The best order of 9 unequal line charges in a linear harmonic trap

9 classical particles move on the x axis: 5 of kind A (charge q = 1, trap energy 0.5x² + 0.1x) and 4 of kind B (charge q = 1, trap energy 0.5x² − 0.5x). A pair at distance r adds −qq′ ln r. Find the order in the ground state, and enclose its energy E₀.

Bounds, including the cost of other orders, are rounded outwards (lower ones down, upper ones up), and the closest rival's energy down and its slack up. Percentages come from the printed bounds.

In a fixed order each pair energy is convex in x′ − x, so it lies above its tangent at trial positions, a constant force qq′/r. The particles then decouple. With G the net force on one from the others and the linear term, minimizing kx²/2 − Gx, where k = q, gives E ≥ E_trial − Σ (kx − G)²/(2k) for that whole order. Take AAAAABBBB at −3.2, −2.2, −1.4, −0.7, 0.1, 1, 1.8, 2.6, 3.6. For each later particle, a row gives the distance, the pair energy and the force on that particle.
A₁ | 1, 0, 1 | 1.8, −0.588, 0.556 | 2.5, −0.916, 0.4 | 3.3, −1.194, 0.303 | 4.2, −1.435, 0.238 | 5, −1.609, 0.2 | 5.8, −1.758, 0.172 | 6.8, −1.917, 0.147
A₂ | 0.8, 0.223, 1.25 | 1.5, −0.405, 0.667 | 2.3, −0.833, 0.435 | 3.2, −1.163, 0.313 | 4, −1.386, 0.25 | 4.8, −1.569, 0.208 | 5.8, −1.758, 0.172
A₃ | 0.7, 0.357, 1.429 | 1.5, −0.405, 0.667 | 2.4, −0.875, 0.417 | 3.2, −1.163, 0.313 | 4, −1.386, 0.25 | 5, −1.609, 0.2
A₄ | 0.8, 0.223, 1.25 | 1.7, −0.531, 0.588 | 2.5, −0.916, 0.4 | 3.3, −1.194, 0.303 | 4.3, −1.459, 0.233
A₅ | 0.9, 0.105, 1.111 | 1.7, −0.531, 0.588 | 2.5, −0.916, 0.4 | 3.5, −1.253, 0.286
B₆ | 0.8, 0.223, 1.25 | 1.6, −0.47, 0.625 | 2.6, −0.956, 0.385
B₇ | 0.8, 0.223, 1.25 | 1.8, −0.588, 0.556
B₈ | 1, 0, 1
particle | G | kx | slack
A₁ | −3.116 | −3.2 | 0.0035
A₂ | −2.395 | −2.2 | 0.019
A₃ | −1.57 | −1.4 | 0.014
A₄ | −0.378 | −0.7 | 0.052
A₅ | 0.17 | 0.1 | 0.0025
B₆ | 0.907 | 1 | 0.0043
B₇ | 1.695 | 1.8 | 0.0055
B₈ | 2.708 | 2.6 | 0.0058
B₉ | 3.479 | 3.6 | 0.0073
The rows' pair energies sum to −9.417 − 6.891 − 5.081 − 3.877 − 2.595 − 1.203 − 0.365, and the trap adds 15.510. The minimum for AAAAABBBB is therefore in [−14.04, −13.91].

trial for AAAAABBBB | lower | upper | gap/(Σ_pairs qq′)
equal spacing 0.8 from −3, matched to the equilibrium | −14.17 | −13.84 | 0.92%
equilibrium rounded to 0.1 | −14.04 | −13.91 | 0.36%
equilibrium rounded to 0.01 | −13.94053 | −13.93986 | 0.0019%
equilibrium rounded to 0.001 | −13.9400253 | −13.9400152 | 2.8×10⁻⁵%
Here Σ_pairs qq′ = 36.

The closest rival, AAAABABBB, taken at −3.2, −2.2, −1.4, −0.6, 0.2, 0.9, 1.7, 2.6, 3.5, has the unbalanced forces 0.096, −0.154, 0.019, −0.148, 0.071, −0.126, 0.268, −0.152, 0.127, so it can't go below its energy less its slack, −13.461 − 0.094 = −13.555. Certifying all 126 orders at their equilibria, in interval arithmetic, took 0.2 s. The table has the lowest 14 and the highest two.
rank | order | spacings | E, at least
1 | AAAAABBBB | 0.94, 0.82, 0.77, 0.77, 0.86, 0.79, 0.83, 0.95 | −13.9400174
2 | AAAABABBB | 0.94, 0.82, 0.78, 0.83, 0.69, 0.86, 0.84, 0.95 | −13.478
3 | AAABAABBB | 0.95, 0.83, 0.85, 0.67, 0.74, 0.87, 0.84, 0.96 | −13.029
4 | AAAABBABB | 0.95, 0.82, 0.79, 0.85, 0.74, 0.69, 0.91, 0.96 | −13.016
5 | AABAAABBB | 0.96, 0.90, 0.68, 0.72, 0.75, 0.88, 0.85, 0.96 | −12.58
6 | AAABABABB | 0.95, 0.83, 0.85, 0.68, 0.81, 0.69, 0.91, 0.97 | −12.57
7 | AAAABBBAB | 0.95, 0.83, 0.79, 0.85, 0.76, 0.75, 0.72, 1.05 | −12.54
8 | AAABBAABB | 0.95, 0.84, 0.86, 0.73, 0.65, 0.75, 0.93, 0.97 | −12.13
9 | AABAABABB | 0.96, 0.90, 0.68, 0.73, 0.82, 0.70, 0.92, 0.97 | −12.11
10 | ABAAAABBB | 1.04, 0.71, 0.74, 0.73, 0.76, 0.88, 0.85, 0.96 | −12.10
11 | AAABABBAB | 0.95, 0.84, 0.85, 0.68, 0.82, 0.76, 0.72, 1.05 | −12.08
12 | AAAABBBBA | 0.95, 0.83, 0.79, 0.85, 0.76, 0.76, 0.79, 0.79 | −11.99
13 | AABABAABB | 0.96, 0.91, 0.69, 0.79, 0.66, 0.75, 0.93, 0.97 | −11.67
14 | AAABBABAB | 0.95, 0.84, 0.87, 0.73, 0.66, 0.82, 0.73, 1.05 | −11.64
125 | BBBABAAAA | 0.89, 0.76, 0.65, 0.75, 0.63, 0.71, 0.77, 0.90 | −5.16
126 | BBBBAAAAA | 0.90, 0.76, 0.70, 0.61, 0.68, 0.71, 0.78, 0.91 | −4.75
The first equilibrium's energy is at most −13.9400173. So −13.9400174 ≤ E₀ ≤ −13.9400173, and the ground state is AAAAABBBB. Any other order costs at least 0.46 more, about 1.3% of Σ_pairs qq′.